A particle in a polyiamond of 23 triangles

·· ·· ·· ▲A ▼B ▲C ·· ··
·· ·· ▲D ▼E ▲F ▼G ▲H ··
▼I ▲J ▼K ▲L ▼M ▲N ▼O ▲P
·· ▼Q ▲R ▼S ▲T ▼U ▲V ▼W

These equilateral triangles of side 1 are joined along their common edges. Bound the lowest eigenvalue λ₁ of the continuum −∇² with hard walls. How fast do the bounds converge?

Bounds are rounded outwards (lower ones down, upper ones up), and the tabulated levels μ are rounded down. Gaps and errors come from the printed numbers.

The area is 23√3/4, so Faber–Krahn gives λ₁ ≥ 1.824. Along the three lattice directions, chord lengths ℓ are at most (4, 4, 4) in M; (4, 4, 3) in E, F, G, K, L, N, O, S and U; (4, 3, 3) in D, H and T. Each chord costs at least π²/ℓ², |∇ψ|² is 2/3 of the three squared derivatives' sum, and no triangle, listed or not, has a smaller Σ1/ℓ² than the first, so λ₁ ≥ (2π²/3)(1/16 + 1/16 + 1/16) ≥ 1.233.

Crouzeix–Raviart functions are linear on each triangle and match only at edge midpoints. Their lowest level μ obeys μu = 16u − 4s, where s sums u over the other edges of an edge's two triangles. By Collatz–Wielandt, the largest s/u for any positive u on the 28 inner edges bounds μ from below:

edge | u | s | s/u ≤
AB | 14 | 35 + 14 = 49 | 3.500
AE | 35 | 14 + 42 + 66 = 122 | 3.486
BC | 14 | 14 + 35 = 49 | 3.500
CG | 35 | 14 + 66 + 41 = 121 | 3.458
DE | 42 | 35 + 46 + 66 = 147 | 3.500
DK | 46 | 42 + 47 + 72 = 161 | 3.500
EF | 66 | 35 + 42 + 66 + 89 = 232 | 3.516
FG | 66 | 35 + 66 + 89 + 41 = 231 | 3.500
FM | 89 | 66 + 66 + 91 + 89 = 312 | 3.506
GH | 41 | 35 + 66 + 41 = 142 | 3.464
HO | 41 | 41 + 66 + 35 = 142 | 3.464
IJ | 21 | 47 + 25 = 72 | 3.429
JK | 47 | 46 + 21 + 25 + 72 = 164 | 3.490
JQ | 25 | 21 + 47 + 18 = 86 | 3.440
KL | 72 | 46 + 47 + 91 + 69 = 253 | 3.514
LM | 91 | 89 + 72 + 69 + 89 = 319 | 3.506
LS | 69 | 72 + 91 + 37 + 42 = 242 | 3.508
MN | 89 | 89 + 91 + 66 + 66 = 312 | 3.506
NO | 66 | 41 + 89 + 66 + 35 = 231 | 3.500
NU | 66 | 89 + 66 + 41 + 35 = 231 | 3.500
OP | 35 | 41 + 66 + 14 = 121 | 3.458
PW | 14 | 35 + 14 = 49 | 3.500
QR | 18 | 25 + 37 = 62 | 3.445
RS | 37 | 69 + 18 + 42 = 129 | 3.487
ST | 42 | 69 + 37 + 41 = 147 | 3.500
TU | 41 | 66 + 42 + 35 = 143 | 3.488
UV | 35 | 66 + 41 + 14 = 121 | 3.458
VW | 14 | 14 + 35 = 49 | 3.500

So μ ≥ 16 − 4×116/33 = 64/33, from EF. Liu's bound 1/λ₁ ≤ 1/μ + (0.1893h)² allows for what such functions miss on triangles of side h. With h = 1 it gives λ₁ ≥ 1.813. From above, take a continuous piecewise linear ψ with these values on the lattice with h = 1/2, where dots lie on the wall:

                 ·   ·   ·
               ·   3   3   ·
             ·   5   7   5   ·
           ·   6  10  10   6   ·
 ·   ·   ·   6  11  13  11   6   ·
   ·   2   5  10  13  13  10   5   ·
     ·   3   7  10  11  10   7   3   ·
       ·   3   5   6   6   5   3   ·
         ·   ·   ·   ·   ·   ·   ·

With Σψ² = 2041 and Σψψ′ = 5338 over neighbouring pairs, λ₁ ≤ 32(6123 − 5338)/(6123 + 5338) ≤ 2.192. On finer meshes, the same two methods give:

h | edges | μ | lower | upper | gap/upper | time
1/2 | 125 | 2.07656 | 2.0386 | 2.1856 | 6.7% | 9 ms
1/4 | 526 | 2.09832 | 2.08850 | 2.12844 | 1.9% | 20 ms
1/8 | 2156 | 2.104809 | 2.10233 | 2.11323 | 0.52% | 40 ms
1/16 | 8728 | 2.1067305 | 2.106109 | 2.109128 | 0.14% | 0.3 s (also bounding λ₂ to λ₅)

Given λ₂ ≥ 4.88 from the last mesh, Lehmann–Goerisch with 1205 quartic functions narrows this to 2.1075669 ≤ λ₁ ≤ 2.1075709.

Against λ₁ ≈ 2.107569, halving h divides the lower bound's error by 3.62, 3.64 and 3.59 in turn, and the upper bound's by 3.74, 3.69 and 3.63. The widest corner is 240°, where ψ grows as r^(3/4), so the factor should tend to 2^(3/2) = 2.83 rather than 4.